Density-matrix conditions for a seven-site cluster with 12 bonds in the Hubbard model

The seven sites have one orbital each, and the 12 bonds are 1–2–…–7, 1–7, 2–7, 3–5, 3–6, 4–6 and 5–7. The Hamiltonian is H = −t Σ hᵢⱼ + U Σ nᵢ↑nᵢ↓, where hᵢⱼ = Σσ (c†ᵢσ cⱼσ + h.c.) hops along a bond. Here t = 1 and U = 6, so energies are in units of t.

We bound E₀, the lowest energy of this finite lattice model with five electrons and any spin, by minimizing ⟨H⟩ under conditions that every two-electron density matrix obeys. The dual solutions are verified in interval arithmetic.

Bounds are rounded outwards (lower ones down, upper ones up). Gaps, gains and their percentages come from the printed numbers.

The one-electron levels are −3.603, −1.605, −0.151, 0.725, 1, 1.441 and 2.194, so five free electrons leave an open shell, with one in the orbital at −0.151. The best determinant found gives E₀ ≤ −6.281 and a Lanczos vector of spin 1/2 over 735 determinants gives E₀ ≤ −7.482, a correlation energy of 1.201.

Averaged over spin rotations and the symmetry (5↔6), the one- and two-electron density matrices have 437 distinct entries, which fix ⟨H⟩ and are tied by ⟨Σnᵢ⟩ = 5 and ⟨c†c(Σnᵢ − 5)⟩ = 0. Condition D asks for ⟨A†A⟩ ≥ 0 for every combination A of products cc, which gives blocks of 28 singlet and 21 triplet pairs. Alone, it lets all 10 electron pairs take the ground state of two electrons with the one-body terms divided by 4. That energy is at least −1.5529 for a singlet and −1.3023 for a triplet, so E₀ ≥ 10×(−1.5529) = −15.5290. This puts 4.47 electrons in one orbital.

Q does the same for c†c†, and G for c†c less a constant, with 49 charge and 49 spin operators. T1 and T2 ask for ⟨A†A + AA†⟩ ≥ 0 with A made of ccc or of c†cc, in which three-electron terms cancel; T2 has 343 spin-½ and 147 spin-3/2 operators. Symmetry splits the blocks further.

conditions | largest block | seconds | E₀ ≥ | gap/correlation energy
DQ | 22 | 0.1 | −9.032 | 129%
DG | 37 | 0.2 | −7.971 | 41%
DQG | 37 | 0.2 | −7.926 | 37%
DQG + T1 | 76 | 0.5 | −7.795 | 26%
DQG + T2 terms within a bond | 57 | 0.3 | −7.910 | 36%
DQG + T2 terms on any two sites | 99 | 0.6 | −7.867 | 32%
DQG + T1 + T2 | 234 | 6.6 | −7.614 | 11%
DQG at Sᶻ = ½, without the spin average | 73 | 2.6 | −7.699 | 18%

The optima found violate the missing conditions by these lowest eigenvalues, for A with a unit vector of coefficients over distinct products of spin orbitals.

optimum | Q (singlet, triplet) | G (charge, spin) | T1 (spin ½, 3/2) | T2 (spin ½, 3/2)
D | −1.4, −1.4 | −1.2, −6.7 | −1.4, −1.4 | −6.7, −6.7
DQ | imposed | −0.15, −0.28 | −0.090, −0.059 | −0.29, −0.31
DG | −0.046, ≥ 0 | imposed | −0.068, −0.010 | −0.11, −0.038
DQG | imposed | imposed | −0.035, −0.010 | −0.062, −0.032
DQG + T1 | imposed | imposed | imposed | −0.026, −0.024

A most violated T2 operator at the DQG optimum has 6%, 49% and 45% of its weight on one, two and three sites. Of the 0.312 that T1 and T2 gain together, T1 alone brings 42% and T2 within bonds 5%. Taking one block out of DQG lowers its unrounded bound by 1.059 for D's singlets, 0.432 for G's spin block, 0.080 for G's charge block, 0.045 for Q's singlets and 0.030 for D's triplets, and by under 0.001 for Q's triplets. Some of the uncertified optimal moments compare with the symmetry-averaged trial state's as follows.

moment | DQ | DQG | all five | trial state
⟨n₁⟩ | 0.744 | 0.802 | 0.812 | 0.820
⟨n₂⟩ | 0.794 | 0.804 | 0.805 | 0.811
⟨n₃⟩ | 0.729 | 0.737 | 0.736 | 0.750
⟨n₄⟩ | 0.652 | 0.637 | 0.628 | 0.603
⟨n₅⟩ | 0.646 | 0.617 | 0.619 | 0.613
⟨n₁↑n₁↓⟩ | 0.017 | 0.028 | 0.036 | 0.039
⟨n₂↑n₂↓⟩ | 0.018 | 0.032 | 0.041 | 0.045
⟨n₃↑n₃↓⟩ | 0.007 | 0.021 | 0.031 | 0.038
⟨n₄↑n₄↓⟩ | 0.005 | 0.021 | 0.025 | 0.029
⟨n₅↑n₅↓⟩ | 0.004 | 0.021 | 0.029 | 0.033
⟨h₁₂⟩ | 1.176 | 1.019 | 1.014 | 1.031
⟨h₁₇⟩ | 1.082 | 0.959 | 0.957 | 0.971
⟨h₂₃⟩ | 0.538 | 0.588 | 0.603 | 0.616
⟨h₂₇⟩ | 0.843 | 0.684 | 0.678 | 0.639
⟨h₃₄⟩ | 0.944 | 0.871 | 0.863 | 0.880
⟨S₁·S₂⟩ | −0.438 | −0.308 | −0.303 | −0.322
⟨S₁·S₇⟩ | −0.376 | −0.259 | −0.251 | −0.264
⟨S₂·S₃⟩ | −0.045 | −0.023 | −0.020 | −0.004
⟨S₂·S₇⟩ | −0.223 | −0.076 | −0.047 | −0.013
natural occupation 2 | 1.879 | 1.736 | 1.727 | 1.733
natural occupation 3 | 0.810 | 0.868 | 0.902 | 0.969
natural occupation 4 | 0.120 | 0.233 | 0.234 | 0.222

As U varies, the first three rungs give these lower bounds.

U | best determinant | trial spin | E₀ ≤ | DQ | DG | DQG | last gap/correlation energy
−4 | −14.212 | 1/2 | −15.106 | −41.853 | −16.019 | −15.985 | 98%
1 | −9.713 | 1/2 | −9.775 | −9.952 | −9.805 | −9.801 | 42%
2 | −8.876 | 1/2 | −9.116 | −9.602 | −9.216 | −9.203 | 36%
4 | −7.363 | 1/2 | −8.136 | −9.225 | −8.428 | −8.398 | 34%
8 | −5.500 | 1/2 | −7.033 | −8.917 | −7.689 | −7.635 | 39%
16 | −4.248 | 1/2 | −6.148 | −8.712 | −7.197 | −7.112 | 51%